Bounds on the magnetization curve of the spin-1 Heisenberg antiferromagnet on a 1/4-depleted honeycomb lattice, J = (1/3, 1/3, 1)

Spins 1 sit on an infinite honeycomb lattice with 1/4 of its sites removed. Its 2D cell has six sites (A1, A2, B1 to B4), and B4(−1,0) is B4 shifted by (−1,0) cells. Each cell's seven bonds form three symmetry classes:
class 1, J₁ = 1/3: A1–A2 (making dimers)
class 2, J₂ = 1/3: B1–B2, B3–B4(−1,0) (making dimers)
class 3, J₃ = 1: A1–B1, A1–B4, A2–B2(−1,1), A2–B3 (making three-site paths)
H = Σ J Sᵢ·Sⱼ − h Σ Sᶻᵢ counts each bond once, with ħ = 1. Bound the ground-state energy per site e at every h ≥ 0, and the field h* at which all spins become polarized.

Decimal bounds and ranges are rounded outwards (lower ends down, upper ends up). Gaps and the trial energy's size come from the rounded bounds.

Let c₁, c₂, c₃ be the mean of ⟨S·S⟩ over each class, and m that of ⟨Sᶻ⟩, which by site letter is m = (1/3)m(A) + (2/3)m(B). Then e = (1/18)c₁ + (1/9)c₂ + (2/3)c₃ − hm. A piece with total spin T has Tᶻ ≤ T, so any rising line under its levels, plotted against T, is an operator inequality in Tᶻ. Averaged over the piece's symmetry copies, it holds for these means in any state. S₁, S₂, … are a piece's spins as listed, and a sum of spins shares its letter with its quantum number.

The bond A1–A2 has levels −2, −1, 1 at T = 0, 1, 2, so c₁ ≥ max[−2, 2m(A) − 2, 4m(A) − 3].
The bond B1–B2 likewise gives c₂ ≥ max[−2, 2m(B) − 2, 4m(B) − 3].
The bond A1–B1 likewise gives c₃ ≥ max[−2, m(A) + m(B) − 2, 2m(A) + 2m(B) − 3].
(a) On the two-arm star {A1, B1, B4}, K = S₂+S₃ and T = S₁+K give S₁·K = (1/2)T(T+1) − (1/2)K(K+1) − 1. Its lowest level for each T is −2, −3, −1, 2 at T = 0, 1, 2, 3, and Tᶻ averages to m(A) + 2m(B). So
  2c₃ ≥ max[−3, 2m(A) + 4m(B) − 5, 3m(A) + 6m(B) − 7].
(b) On the three-arm star {A1, A2, B1, B4}, K = S₂+S₃+S₄ and T = S₁+K give S₁·K = (1/2)T(T+1) − (1/2)K(K+1) − 1. Its lowest level for each T is −2, −3, −4, −1, 3 at T = 0, 1, 2, 3, 4, and Tᶻ averages to 2m(A) + 2m(B). So
  c₁ + 2c₃ ≥ max[−4, 6m(A) + 6m(B) − 10, 8m(A) + 8m(B) − 13].

Minimizing e under these, with c₁ ≤ 1, c₂ ≤ 1, c₃ ≤ 1, |m(A)| ≤ 1 and |m(B)| ≤ 1, gives a broken line:
h | optimal c₁, c₂, c₃ | optimal m(A), m(B) | e ≥
0 to 2/3 | −1, −2, −3/2 | 1/2, 0 | −23/18 − (1/6)h
2/3 to 5/3 | −1, −1, −3/2 | 0, 1/2 | −7/6 − (1/3)h
5/3 to 7/3 | −3/2, −1, −5/4 | 1/4, 1/2 | −37/36 − (5/12)h
7/3 to 8/3 | −1, −1, −1 | 1/2, 1/2 | −5/6 − (1/2)h
8/3 to 11/3 | −1, 0, −1/2 | 1/2, 3/4 | −7/18 − (2/3)h
above 11/3 | 1, 1, 1 | 1, 1 | 5/6 − h
As e is concave in h, and its slope is at least −1, only the corners need proof, each by a positive combination of the inequalities. For example:
  h = 0: e = (1/9)c₂ + (5/9)c₃ + (1/18)(c₁ + 2c₃) ≥ −2/9 − 5/6 − 2/9 = −23/18
  h = 7/3: e = (1/18)(c₁ − 2m(A)) + (1/9)(c₂ − 4m(B)) + (2/9)(c₃ − m(A) − m(B)) + (4/9)(c₃ − m(A) − 2m(B)) ≥ −1/9 − 1/3 − 4/9 − 10/9 = −2
  h = 11/3: e = (1/18)(c₁ − 4m(A)) + (1/9)(c₂ − 4m(B)) + (1/3)(2c₃ − 3m(A) − 6m(B)) ≥ −1/6 − 1/3 − 7/3 = −17/6

Trial states give upper bounds. In the cone state the spins have azimuth 0° at A1, 180° at A2, 180° at B1, 0° at B2, 0° at B3, 180° at B4 in every cell, and one polar angle θ. So e ≤ −(5/6) sin²θ + (5/6) cos²θ − h cos θ, which is least at cos θ = (3/10)h, up to 1.
State 1 has A1, B2 and B3 down and the rest up: c₁ = −1, c₂ = −1, c₃ = −1 and m = 0, so e ≤ −5/6.
State 2 has all spins up: c₁ = 1, c₂ = 1, c₃ = 1 and m = 1, so e ≤ 5/6 − h.

The pieces are added one at a time below. Gaps are relative to 0.833, the size of the trial energy at h = 0. The last column is what the inequalities allow once e is at most the trial energy, before that is rounded.
h | e ≥ from bonds | with (a) | with (b) | e ≤ | gap | m over its saturated value
0 | −1.667 | −1.334 | −1.278 | −0.833 (state 1) | 53% | ≤ 0.50
1 | −1.723 | −1.556 | −1.500 | −0.983 (cone) | 62% | ≤ 0.70
2 | −2.000 | −1.889 | −1.862 | −1.433 (cone) | 52% | 0.07 to 0.84
3 | −2.667 | −2.389 | −2.389 | −2.183 (cone) | 25% | 0.34 to 0.98

Above h = 11/3 the lower bound equals the polarized state's energy, so h* ≤ 11/3 < 3.667. The cone is lower than that state up to h = 10/3. Small tilts εu, with u = 2, −2, −1, 1, 1, −1 on A1, A2, B1, B2, B3, B4, do better. As Σ(uᵢ − uⱼ)² is 16, 8 and 36 by class, they change a cell's energy by ε²/2 times hΣSᵢuᵢ² − ΣJSᵢSⱼ(uᵢ − uⱼ)² = 12h − 44, which is negative for h < 11/3. So h* = 11/3 exactly.